Two coupled potential curves

(a) A particle on the line with two internal states has H = −d²/dx² + [[V₁, C], [C, V₂]] (ħ²/2m = 1), with V₁ = 4x² + x, V₂ = 4x² − 4x + 2 and C = 1. Enclose its lowest energy E₀.
(b) As in (a), with C = 5.

Bounds are rounded outwards (lower ones down, upper ones up). Gaps and percentages come from the rounded numbers as printed.

(a) Each channel obeys −d²/dx² ≥ W′ − W² with a W of its own. So with Uᵢ = Vᵢ + Wᵢ′ − Wᵢ², H ≥ E if U₁ > E and (U₁ − E)(U₂ − E) ≥ C² everywhere.

The uncoupled oscillators' W₁ = 2x + 1/4 and W₂ = 2x − 1 give the constants 31/16 and 3, so E₀ ≥ 79/32 − √((17/32)² + 1) = 79/32 − √1313/32 > 1.336.

Take W₁ = 23x/12 + 1/6 and W₂ = 23x/12 − 2/3, and E = 11/8. Then
  U₁ − E = 47x²/144 + 13x/36 + 37/72 = (47/144)(x + 26/47)² + 467/1128
  U₂ − E = 47x²/144 − 13x/9 + 151/72
  (U₁ − E)(U₂ − E) − C² = 2209x⁴/20736 − 611x³/1728 + 857x²/2592 + 13x/864 + 403/5184 = (2209/20736)x²(x − 78/47)² + (13/17856)(x + 31/3)² + 2933x²/80352
so E₀ ≥ 11/8 = 1.375.

Upper bound. Put exp(−a(x − bᵢ)²/2) in channel i, with overlap exp(−a(b₁ − b₂)²/4). For a = 2, b₁ = −1/15 and b₂ = 1/3, the channels' energies are 1 + 1 − 11/225 = 439/225 and 1 + 1 + 10/9 = 28/9, and their coupling is e^(−2/25). So E₀ ≤ 1139/450 − √((29/50)² + e^(−4/25)) < 1.441.

So 1.375 ≤ E₀ ≤ 1.441, a gap of 3.5% of the height above the lower adiabatic curve's minimum (1.86). Numerically (uncertified) E₀ ≈ 1.4394. On the same scale the lower bounds 1.336 and 1.375 miss it by 5.6% and 3.5%, and the upper by 0.086%.

(b) The uncoupled oscillators' W₁ = 2x + 1/4 and W₂ = 2x − 1 give the constants 31/16 and 3, so E₀ ≥ 79/32 − √((17/32)² + 25) > −2.5594.

Take W₁ = 23x/12 − 1/8 and W₂ = 23x/12 − 1/2, and E = −37/16. Then
  U₁ − E = 47x²/144 + 71x/48 + 809/192 = (47/144)(x + 213/94)² + 5725/2256
  U₂ − E = 47x²/144 − 25x/12 + 287/48
  (U₁ − E)(U₂ − E) − C² = 2209x⁴/20736 − 1363x³/6912 + 6779x²/27648 + 19x/288 + 1783/9216 = (2209/20736)x²(x − 87/94)² + (133/864)(x + 3/14)² + 12025/64512
so E₀ ≥ −37/16 = −2.3125.

For a = 15/8, b₁ = 1/16 and b₂ = 1/4, the channels' energies are 15/16 + 16/15 + 5/64 = 1999/960 and 15/16 + 16/15 + 5/4 = 781/240, and their coupling is 5e^(−135/8192). So E₀ ≤ 5123/1920 − √((75/128)² + 25e^(−135/4096)) < −2.2848.

So −2.3125 ≤ E₀ ≤ −2.2848, a gap of 1.5% of the height above the lower adiabatic curve's minimum (1.89). Numerically (uncertified) E₀ ≈ −2.28556. On the same scale the lower bounds −2.5594 and −2.3125 miss it by 14% and 1.4%, and the upper by 0.040%.